The anatomy of a DQG certificate for hydroxyketene (HOCHCO) with its C1–C2–O2–H2 dihedral at 30°, (8e, 8o)

The model geometry is planar Cs, with these bond lengths in Å: C1–O1 1.17; C1–C2 1.30; C2–O2 1.37; C2–H1 1.09; O2–H2 0.96. Angles: O1–C1–C2 180°, O2–C2–C1 129°, H1–C2–C1 118°, H2–O2–C2 109°. Dihedral: H2–O2–C2–C1 0°. From there the two halves turn rigidly about C2–O2, until the dihedral C1–C2–O2–H2 is 30°. H is the Coulomb Hamiltonian of 8 electrons in the 8 natural orbitals of a singlet CASSCF/cc-pVDZ solution, with 11 inner orbitals kept full. This finite model is defined by its integrals in double precision, and its lower bounds say nothing about the continuum.

Orbitals (main atomic weights):
1: σ(C2–O2, C2–H1); H1 1s 30%, C2 2s 25%, C2 2p 23%
2: σ(C2–O2, C2–H1); O2 2p 41%, C2 2p 41%
3: mixed; C2 2p 58%, C1 2p 29%
4: π(C1–O1); O1 2p 66%, C1 2p 31%
5: π*(C1–O1); C1 2p 58%, O1 2p 32%
6: π*(C1–O1, C1–C2); C1 2p 46%, C2 2p 38%
7: σ*(C2–O2, C2–H1); C2 2s 34%, O2 2p 19%, C2 2p 18%
8: σ*(C2–O2, C2–H1); C2 2p 44%, H1 1s 35%

The determinant Φ with occupations |22220000⟩ lies at −226.5704 hartree. E is H's lowest singlet eigenvalue, in millihartree (mEh) from there, and −E will be called the correlation energy. Which spin and symmetry blocks of the D, Q and G conditions carry the lower bound, and which squares hold its slack?

Energy bounds are rounded outwards (lower ones down, upper ones up). The gaps and percentages that follow come from the printed numbers, except the channels' shares in Φ and Ψ, which are rounded to add up to 100%.

⟨H⟩ is linear in the one- and two-electron density matrices (the moments), so its minimum under conditions that every state obeys is a lower bound, here certified in interval arithmetic. The minimizing moments are called the optimum. With annihilators a, occupations n = a†a and their total N, ⟨B†B⟩ ≥ 0 for any linear combination B of monomials aa (D), a†a† (Q) or a†a (G). The moments are spin-invariant, and obey the sum rules ⟨X(N − 8)⟩ = ⟨XS_z⟩ = 0 for X = 1 or a†a. So the 8 electrons form 10 singlet and 18 triplet pairs, as do the 8 holes. The singlet operators are P(p,q) = (a_p↑a_q↓ + a_q↑a_p↓)/√2, P(p,p) = a_p↑a_p↓ and C(p,q) = (a†_p↑a_q↑ + a†_p↓a_q↓)/√2, and the triplets are represented by R(p,q) = a_p↑a_q↑ and M(p,q) = a†_p↑a_q↓. Each condition thus splits into a singlet and a triplet channel, which are matrices with a row for each operator.

Full CI (1,764 singlet functions) gives a state Ψ with the leading weights |22220000⟩ 0.923, |22202000⟩ 0.029, |22020200⟩ 0.022, |11220011⟩ 0.0045, |12120110⟩ 0.0025, |02220020⟩ 0.0024 and occupations 1.980, 1.977, 1.947, 1.938, 0.065, 0.053, 0.023, 0.018. Ψ proves E ≤ −100.96 and is numerically exact, so a lower bound's gap to that is its own slack. DQG gives E ≥ −111.52 in 1.1 s, a gap of 10.56 mEh, or 10% of the correlation energy.

The multipliers found write H − L = Σ w B†B, with L the bound and w ≥ 0 in mEh, up to the sum rules and the spin average. So in Φ the squares add up to −L = 111.52 mEh. These are the largest, with the leading terms of each normalized B (all such details are uncertified).
block | terms of B that annihilate Φ | its other terms | w | ⟨B†B⟩ in Φ | product
G singlet | −0.39 C(3,6) + 0.36 C(5,5) − 0.31 C(7,7) + … | 0.39 C(4,4) − 0.29 C(2,2) − 0.17 C(1,1) − 0.09 C(6,3) + 0.07 C(3,3) + … | 1421 | 0.014 | 19.9
G singlet | 0.49 C(2,7) + 0.42 C(2,8) + 0.39 C(1,7) + … | 0.14 C(2,2) − 0.11 C(1,1) − 0.08 C(3,3) + 0.06 C(8,2) + 0.06 C(4,4) + … | 1167 | 0.014 | 16.3
G singlet | 0.84 C(4,5) + 0.40 C(3,6) − 0.17 C(6,6) + … | −0.16 C(3,3) + 0.14 C(5,4) + 0.07 C(1,1) + 0.06 C(4,4) + 0.04 C(5,2) + … | 437 | 0.024 | 10.5
G triplet | 0.56 M(2,7) + 0.42 M(2,8) + 0.41 M(1,7) + … | −0.06 M(7,2) − 0.05 M(8,2) − 0.04 M(7,1) + 0.03 M(6,3) − 0.03 M(5,2) + … | 829 | 0.0092 | 7.63
That is 49% of the sum.

In Ψ they add up to the gap, and the bound would be exact if every B annihilated Ψ. These are the largest there.
block | terms of B that annihilate Φ | its other terms | w | ⟨B†B⟩ in Ψ | product
G singlet | −0.39 C(3,6) + 0.36 C(5,5) − 0.31 C(7,7) + … | 0.39 C(4,4) − 0.29 C(2,2) − 0.17 C(1,1) − 0.09 C(6,3) + 0.07 C(3,3) + … | 1421 | 0.00065 | 0.924
G singlet | 0.65 C(1,3) + 0.42 C(6,7) − 0.35 C(3,1) + … | 0.02 C(3,3) − 0.01 C(1,1) − 0.01 C(6,1) + 0.01 C(7,3) − 0.01 C(2,2) + … | 205 | 0.0032 | 0.656
G singlet | 0.66 C(1,6) − 0.56 C(3,7) + 0.33 C(1,3) + … | 0.05 C(6,1) − 0.04 C(7,3) + 0.01 C(6,2) + … | 272 | 0.0024 | 0.653
G singlet | 0.62 C(2,3) + 0.47 C(6,8) + 0.33 C(6,7) + … | −0.11 C(3,3) + 0.07 C(4,4) + 0.05 C(2,2) + … | 103 | 0.0057 | 0.587
That is 27% of the sum.

Each channel's share of those two sums, over all its squares before rounding, and the bound without it:
channel | rows | in Φ | in Ψ | E ≥ without it | factor on the gap
D singlet | 36 | 8% | 5% | −114.63 | ×1.29
D triplet | 28 | < 1% | 7% | −111.92 | ×1.04
Q singlet | 36 | 12% | 10% | −114.94 | ×1.32
Q triplet | 28 | < 1% | 3% | −111.62 | ×1.01
G singlet | 64 | 56% | 55% | −487 | ×36.6
G triplet | 64 | 24% | 20% | −122.0 | ×1.99

Without the G singlet, the optimum violates G, for example on orbitals 3 [mixed], 5 [π*(C1–O1)] and 6 [π*(C1–O1, C1–C2)]. Take B₁ = a†₆↓a₃↓, B₂ = n₅↑ and B₃ = a†₃↑a₆↑.
rounded mean of | Ψ | optimum
B₁†B₁ = n₃↓(1−n₆↓) = n₃↓ − n₃↓n₆↓ | 0.972 | 0.793
B₂†B₂ = n₅↑ | 0.032 | 0.401
B₃†B₃ = (1−n₃↑)n₆↑ = n₆↑ − n₃↑n₆↑ | 0.026 | 0.203
B₁†B₂ = n₅↑a†₃↓a₆↓ | 0.000 | 0.155
B₁†B₃ = a†₃↓a₆↓a†₃↑a₆↑ = a†₃↑a†₃↓a₆↓a₆↑ | −0.149 | −0.395
B₂†B₃ = n₅↑a†₃↑a₆↑ | 0.000 | 0.157
For B = B₁ − B₂ + 2B₃, the last column gives ⟨B†B⟩ = 0.793 + 0.401 + 4×0.203 − 2×0.155 − 4×0.395 − 4×0.157 = −0.512, against 0.512 in Ψ.

Without the G triplet, the optimum violates G, for example on orbitals 3 [mixed] and 6 [π*(C1–O1, C1–C2)]. Take B₁ = a†₃↑a₃↓ and B₂ = a†₆↑a₆↓.
rounded mean of | Ψ | optimum
B₁†B₁ = (1−n₃↑)n₃↓ = n₃↓ − n₃↑n₃↓ | 0.003 | 0.000
B₂†B₂ = (1−n₆↑)n₆↓ = n₆↓ − n₆↑n₆↓ | 0.003 | −0.001
B₁†B₂ = a†₃↓a₃↑a†₆↑a₆↓ = a†₃↓a†₆↑a₆↓a₃↑ | −0.002 | −0.010
The last column's −0.001 for B₂ is already impossible, and the cross term makes it worse. For B = B₁ + B₂, ⟨B†B⟩ = 0.000 − 0.001 − 2×0.010 = −0.021, against 0.002 in Ψ.

Without the Q singlet, the optimum violates Q, for example on orbitals 3 [mixed], 4 [π(C1–O1)] and 5 [π*(C1–O1)]. Take B₁ = a†₅↑a†₅↓, B₂ = a†₄↑a†₄↓ and B₃ = a†₃↑a†₃↓.
rounded mean of | Ψ | optimum
B₁†B₁ = (1−n₅↑)(1−n₅↓) = 1 − n₅↑ − n₅↓ + n₅↑n₅↓ | 0.966 | 0.963
B₂†B₂ = (1−n₄↑)(1−n₄↓) = 1 − n₄↑ − n₄↓ + n₄↑n₄↓ | 0.030 | 0.027
B₃†B₃ = (1−n₃↑)(1−n₃↓) = 1 − n₃↑ − n₃↓ + n₃↑n₃↓ | 0.023 | 0.019
B₁†B₂ = a₅↓a₅↑a†₄↑a†₄↓ = a†₄↑a†₄↓a₅↓a₅↑ | −0.170 | −0.172
B₁†B₃ = a₅↓a₅↑a†₃↑a†₃↓ = a†₃↑a†₃↓a₅↓a₅↑ | −0.007 | −0.038
B₂†B₃ = a₄↓a₄↑a†₃↑a†₃↓ = a†₃↑a†₃↓a₄↓a₄↑ | 0.002 | −0.011
For B = B₁ + 4B₂ + 2B₃, the last column gives ⟨B†B⟩ = 0.963 + 16×0.027 + 4×0.019 − 8×0.172 − 4×0.038 − 16×0.011 = −0.233, against 0.182 in Ψ.

Without the D singlet, the optimum violates D, for example on orbitals 3 [mixed], 6 [π*(C1–O1, C1–C2)] and 8 [σ*(C2–O2, C2–H1)]. Take B₁ = a₃↓a₃↑, B₂ = a₆↓a₆↑ and B₃ = a₈↓a₈↑.
rounded mean of | Ψ | optimum
B₁†B₁ = n₃↑n₃↓ | 0.970 | 0.963
B₂†B₂ = n₆↑n₆↓ | 0.023 | 0.025
B₃†B₃ = n₈↑n₈↓ | 0.004 | 0.003
B₁†B₂ = a†₃↑a†₃↓a₆↓a₆↑ | −0.149 | −0.155
B₁†B₃ = a†₃↑a†₃↓a₈↓a₈↑ | −0.004 | −0.029
B₂†B₃ = a†₆↑a†₆↓a₈↓a₈↑ | 0.001 | −0.010
For B = B₁ + 4B₂ + 4B₃, the last column gives ⟨B†B⟩ = 0.963 + 16×0.025 + 16×0.003 − 8×0.155 − 8×0.029 − 32×0.010 = −0.381, against 0.210 in Ψ.

Without the D triplet, the optimum violates D, for example on orbitals 1, 2 [σ(C2–O2, C2–H1)] and 7, 8 [σ*(C2–O2, C2–H1)]. Take B₁ = a₈↑a₁↑ and B₂ = a₇↑a₂↑.
rounded mean of | Ψ | optimum
B₁†B₁ = n₁↑n₈↑ | 0.0058 | 0.0062
B₂†B₂ = n₂↑n₇↑ | 0.0067 | 0.0057
B₁†B₂ = a†₁↑a†₈↑a₇↑a₂↑ | −0.0054 | −0.0064
In the last column the cross term's size exceeds the Cauchy–Schwarz limit √(0.0062×0.0057) = 0.0059. For B = B₁ + B₂, ⟨B†B⟩ = 0.0062 + 0.0057 − 2×0.0064 = −0.0009, against 0.0017 in Ψ.